Charge transfer with three strictly correlated electrons on 11 sites of a honeycomb lattice

A finite lattice model has three electrons, at most one per site. Along two unit vectors at 60°, the sites are A (2,0), B (3,0), C (0,1), D (1,1), E (3,1), F (4,1), G (1,2), H (2,2), J (0,3), K (2,3), L (1,4):

     A B
  C D   E F
     G H
    J   K
       L

The Coulomb pair energy 60/r is rounded to w = 60, 35, 30, 23, 20, 17, 17, 15 at squared distances r² = 1, 3, 4, 7, 9, 12, 13, 16. For 0 ≤ x ≤ 0.6 the mean occupations are ρ = A 0.4, B 0.6 − x, C 0.3, D 0.3, E 0.3, F 0.6 − x, G 0.2, H x, J 0.2, K x, L 0.1. A plan is a mixture of configurations (lists of occupied sites) with these means, and V(x) is the least mean repulsion of any plan.

The pair energies are
   B  C  D  E  F  G  H  J  K  L
A 60 35 60 35 23 35 30 23 20 17
B    23 35 60 35 30 35 20 23 17
C       60 20 15 35 23 30 17 17
D          30 20 60 35 35 23 20
E             60 35 60 23 35 23
F                23 35 17 30 20
G                   60 60 35 30
H                      35 60 35
J                         30 35
K                            60

Lower bounds. For a potential u on the sites, let c be the least of repulsion minus summed u over the 165 configurations. Averaging over a plan gives V(x) ≥ c + Σ u_i ρ_i(x), a line of slope u_H + u_K − u_B − u_F. Each u below is optimal at the stated x, and a configuration that attains c is in brackets.
1. At x = 0, u = (34, 41, 18, 35, 42, 18, 33, 26, 9, 8, 0) has c = 90 − 94 = −4 (ACE) and Σuρ = 85.9 − 25x, so V ≥ 81.9 − 25x.
2. At x = 0.6, u = (15, 8, 7, 23, 30, 0, 40, 58, 7, 27, 1) has c = 88 − 80 = 8 (ACH) and Σuρ = 38.3 + 77x, so V ≥ 46.3 + 77x.
3. Lines 1 and 2 cross at x ≈ 0.35, where u = (23, 16, 15, 31, 25, 8, 33, 33, 15, 15, 0) has c = 88 − 71 = 17 (ACH) and Σuρ = 54.5 + 24x, so V ≥ 71.5 + 24x.
4. Lines 1 and 3 cross at x ≈ 0.21, where u = (28, 35, 17, 35, 42, 24, 33, 33, 15, 15, 0) has c = 81 − 85 = −4 (AEJ) and Σuρ = 84.4 − 11x, so V ≥ 80.4 − 11x.
5. Lines 2 and 3 cross at x ≈ 0.48, where u = (15, 8, 7, 23, 17, 0, 27, 34, 7, 16, 1) has c = 88 − 56 = 32 (ACH) and Σuρ = 31.8 + 42x, so V ≥ 63.8 + 42x.
6. Lines 1 and 4 cross at x ≈ 0.11, where u = (28, 35, 18, 35, 43, 25, 33, 33, 15, 15, 0) has c = 81 − 86 = −5 (AEJ) and Σuρ = 85.6 − 12x, so V ≥ 80.6 − 12x.
7. Lines 3 and 4 cross at x ≈ 0.25, where u = (26, 19, 15, 33, 26, 8, 33, 33, 15, 15, 0) has c = 88 − 74 = 14 (ACH) and Σuρ = 58.4 + 21x, so V ≥ 72.4 + 21x.
8. Lines 3 and 5 cross at x ≈ 0.43, where u = (21, 14, 13, 30, 22, 6, 33, 33, 13, 15, 0) has c = 88 − 67 = 21 (ACH) and Σuρ = 49.1 + 28x, so V ≥ 70.1 + 28x.

Upper bounds. At both ends, and wherever the highest line changes, a plan attains it:
x = 0: 0.3 BCF + 0.2 AEJ + 0.2 BDF + 0.1 AEG + 0.1 AFG + 0.1 BDL costs 0.3·73 + 0.2·81 + 0.2·90 + 0.1·105 + 0.1·81 + 0.1·72 = 81.9.
Lines 1 and 6, x = 1.3/13 = 0.1: 0.2 AEJ + 0.2 AFG + 0.2 BDF + 0.1 BCF + 0.1 BCH + 0.1 BCK + 0.1 DEL costs 0.2·81 + 0.2·81 + 0.2·90 + 0.1·73 + 0.1·81 + 0.1·63 + 0.1·73 = 79.4.
Lines 6 and 4, x = 0.2: 0.2 AFG + 0.2 BCH + 0.1 AEJ + 0.1 AFJ + 0.1 BCK + 0.1 BDF + 0.1 DEK + 0.1 DEL costs 0.2·81 + 0.2·81 + 0.1·81 + 0.1·63 + 0.1·63 + 0.1·90 + 0.1·88 + 0.1·73 = 78.2.
Lines 4 and 7, x = 8/32 = 0.25: 0.25 BCH + 0.2 AFG + 0.15 AFJ + 0.15 DEK + 0.1 DEL + 0.05 AEJ + 0.05 BCK + 0.05 BDK costs 0.25·81 + 0.2·81 + 0.15·63 + 0.15·88 + 0.1·73 + 0.05·81 + 0.05·63 + 0.05·81 = 77.65.
Lines 7 and 3, x = 0.9/3 = 0.3: 0.2 AFG + 0.2 BCH + 0.2 DEK + 0.1 AFJ + 0.1 AHJ + 0.1 BCK + 0.1 DEL costs 0.2·81 + 0.2·81 + 0.2·88 + 0.1·63 + 0.1·88 + 0.1·63 + 0.1·73 = 78.7.
Lines 3 and 8, x = 1.4/4 = 0.35: 0.2 AFG + 0.2 AHJ + 0.2 DEK + 0.15 BCK + 0.1 BCH + 0.1 DEL + 0.05 CFH costs 0.2·81 + 0.2·88 + 0.2·88 + 0.15·63 + 0.1·81 + 0.1·73 + 0.05·73 = 79.9.
Lines 8 and 5, x = 6.3/14 = 0.45: 0.2 AGK + 0.2 AHJ + 0.2 DEK + 0.15 CFH + 0.1 BCH + 0.1 DEL + 0.05 BCK costs 0.2·90 + 0.2·88 + 0.2·88 + 0.15·73 + 0.1·81 + 0.1·73 + 0.05·63 = 82.7.
Lines 5 and 2, x = 17.5/35 = 0.5: 0.2 AGK + 0.2 AHJ + 0.2 DEK + 0.1 BCH + 0.1 CEK + 0.1 CFH + 0.1 DHL costs 0.2·90 + 0.2·88 + 0.2·88 + 0.1·81 + 0.1·72 + 0.1·73 + 0.1·90 = 84.8.
x = 0.6: 0.2 AGK + 0.2 AHJ + 0.2 CHK + 0.2 DEK + 0.1 CEH + 0.1 DHL costs 0.2·90 + 0.2·88 + 0.2·100 + 0.2·88 + 0.1·103 + 0.1·90 = 92.5.
Mixing neighbouring plans attains it in between, so V is exact throughout. Its greatest sag below its end-to-end chord is 8.67, and relative to that the largest gap was 77% with 2 lines, 17% with 3, 9.9% with 4 and 3.6% with 5 to 7.

At a kink two potentials are optimal, so their difference stops a combination of counts n from fluctuating:
x | slope | in every optimal plan
0.1 | −25 → −12 | 7n(FHK) + 6n(J) + n(E) − 6n(AB) = 1, and also n(ABL) = 1
0.2 | −12 → −11 | n(CEF) = 1
0.25 | −11 → 21 | 8n(BEF) + n(ACD) = 9
0.3 | 21 → 24 | 3n(AB) + 2n(D) + n(E) = 3, and also n(ABD) = 1
0.35 | 24 → 28 | 2n(GHKL) + n(D) − n(E) = 2, and also n(GHKL) = 1
0.45 | 28 → 42 | 7n(HKL) + n(E) − n(D) = 7, and also n(HKL) = 1
0.5 | 42 → 77 | 24n(H) + 13n(EG) + 11n(K) = 24, and also n(HK) = 1
For any bias b between 42 and 77, V(x) − bx is least at x = 0.5.